A Schur complement for Rydberg atoms with blockade on a star with three arms

The bonds ⟨ij⟩ are 1–2, 1–3, 1–4. Each atom is 0 or 1 (excited, at energy δ), and bonded atoms are never both excited. Each allowed flip has amplitude −g. Enclose the lowest eigenvalue E₀ for
  (a) g = 3; δ = 4
  (b) g = 1 on site 1 and 2 elsewhere; δ = 1
  (c) g = 1; δ = −6

Bounds, including intermediate ones, are rounded outwards (lower ones down, upper ones up). Percentages come from the rounded numbers as printed.

(a) No off-diagonal element is positive, so by Perron–Frobenius some ground state is nonnegative and has every symmetry. Up to the site permutations (2 3 4) and (2 3), the amplitudes (with their weights) are ψ₁ on 0000 (1), ψ₂ on 1000 (1), ψ₃ on 0100 (3), ψ₄ on 0110 (3), ψ₅ on 0111 (1). The weight w counts the configurations that share an amplitude. H is symmetric for the squared norm Σ wψ², and ⟨H⟩ = Σ wψ(Hψ)/Σ wψ². On the amplitudes, H acts as
  (Hψ)₁ = −3ψ₂ − 9ψ₃
  (Hψ)₂ = −3ψ₁ + 4ψ₂
  (Hψ)₃ = −3ψ₁ + 4ψ₃ − 6ψ₄
  (Hψ)₄ = −6ψ₃ + 8ψ₄ − 3ψ₅
  (Hψ)₅ = −9ψ₄ + 12ψ₅

Single out ψ₁, which has the lowest diagonal entry. Call its index a, and write Hₐₖ for the coefficient of ψₖ in (Hψ)ₐ. The block Q of the other amplitudes has no positive off-diagonal element. So for any positive vector u, it exceeds the diagonal matrix of the ratios dₖ = (Qu)ₖ/uₖ by a sum of squares. Eliminating those amplitudes then proves H ≥ E, if E is below every dₖ and Σₖ HₐₖHₖₐ/(dₖ − E) ≤ Hₐₐ − E. With u = (1, …, 1) the ratios are 4, −2, −1, 3, and E = −6.7 passes:
  9/(4 + 6.7) + 27/(−2 + 6.7) ≤ 6.5859 ≤ 6.7.

With u = (4, 5, 3, 2) the ratios are 4, 2/5, −4, −3/2, and E = −5.52 passes:
  9/(4 + 5.52) + 27/(2/5 + 5.52) ≤ 5.5062 ≤ 5.52.

For an upper bound, ψ = (16, 5, 8, 4, 2) has Hψ = (−87, −28, −40, −22, −12) and ⟨H⟩ = (−1392 − 140 − 960 − 264 − 24)/(256 + 25 + 192 + 48 + 4) = −556/105 ≤ −5.2952. Second-order perturbation theory, Hₐₐ − Σₖ HₐₖHₖₐ/(Hₖₖ − Hₐₐ), gives −9/4 − 27/4 = −9, provably too low.

Hence −5.52 ≤ E₀ ≤ −5.2952, a gap of 4.2% of the trial energy's depth below the best unsymmetrized configuration (at 0). Numerically (uncertified) E₀ ≈ −5.2996, so the lower bound has 98% of the slack.

(b) Now
  (Hψ)₁ = −ψ₂ − 6ψ₃
  (Hψ)₂ = −ψ₁ + ψ₂
  (Hψ)₃ = −2ψ₁ + ψ₃ − 4ψ₄
  (Hψ)₄ = −4ψ₃ + 2ψ₄ − 2ψ₅
  (Hψ)₅ = −6ψ₄ + 3ψ₅

Single out ψ₁. With u = (1, …, 1) the ratios are 1, −3, −4, −3, and E = −5.33 passes:
  1/(1 + 5.33) + 12/(−3 + 5.33) ≤ 5.3082 ≤ 5.33.

With u = (5, 18, 14, 11) the ratios are 1, −19/9, −33/7, −51/11, and E = −4.74 passes:
  1/(1 + 4.74) + 12/(−19/9 + 4.74) ≤ 4.7389 ≤ 4.74.

For an upper bound, ψ = (12, 2, 9, 7, 5) has Hψ = (−56, −10, −43, −32, −27) and ⟨H⟩ = (−672 − 20 − 1161 − 672 − 135)/(144 + 4 + 243 + 147 + 25) = −2660/563 ≤ −4.7246. Second-order perturbation theory gives −1 − 12 = −13, provably too low.

Hence −4.74 ≤ E₀ ≤ −4.7246, a gap of 0.33% of the trial energy's depth below the best unsymmetrized configuration (at 0). Numerically E₀ ≈ −4.7276, so the lower bound has 81% of the slack.

(c) Now
  (Hψ)₁ = −ψ₂ − 3ψ₃
  (Hψ)₂ = −ψ₁ − 6ψ₂
  (Hψ)₃ = −ψ₁ − 6ψ₃ − 2ψ₄
  (Hψ)₄ = −2ψ₃ − 12ψ₄ − ψ₅
  (Hψ)₅ = −3ψ₄ − 18ψ₅

Single out ψ₅. With u = (1, …, 1) the ratios are −4, −7, −9, −14, and E = −18.65 passes:
  3/(−14 + 18.65) ≤ 0.6452 ≤ −18 + 18.65 = 0.65.

With u = (1, 1, 1, 2) the ratios are −4, −7, −11, −13, and E = −18.55 passes:
  3/(−13 + 18.55) ≤ 0.5406 ≤ −18 + 18.55 = 0.55.

For an upper bound, ψ = (0, 0, 1, 5, 30) has Hψ = (−3, 0, −16, −92, −555) and ⟨H⟩ = (−48 − 1380 − 16650)/(3 + 75 + 900) = −3013/163 ≤ −18.4846. Second-order perturbation theory gives −18 − 1/2 = −18.5, within the bounds.

Hence −18.55 ≤ E₀ ≤ −18.4846, a gap of 13% of the trial energy's depth below the best unsymmetrized configuration (at −18). Numerically E₀ ≈ −18.4868, so the lower bound has 97% of the slack.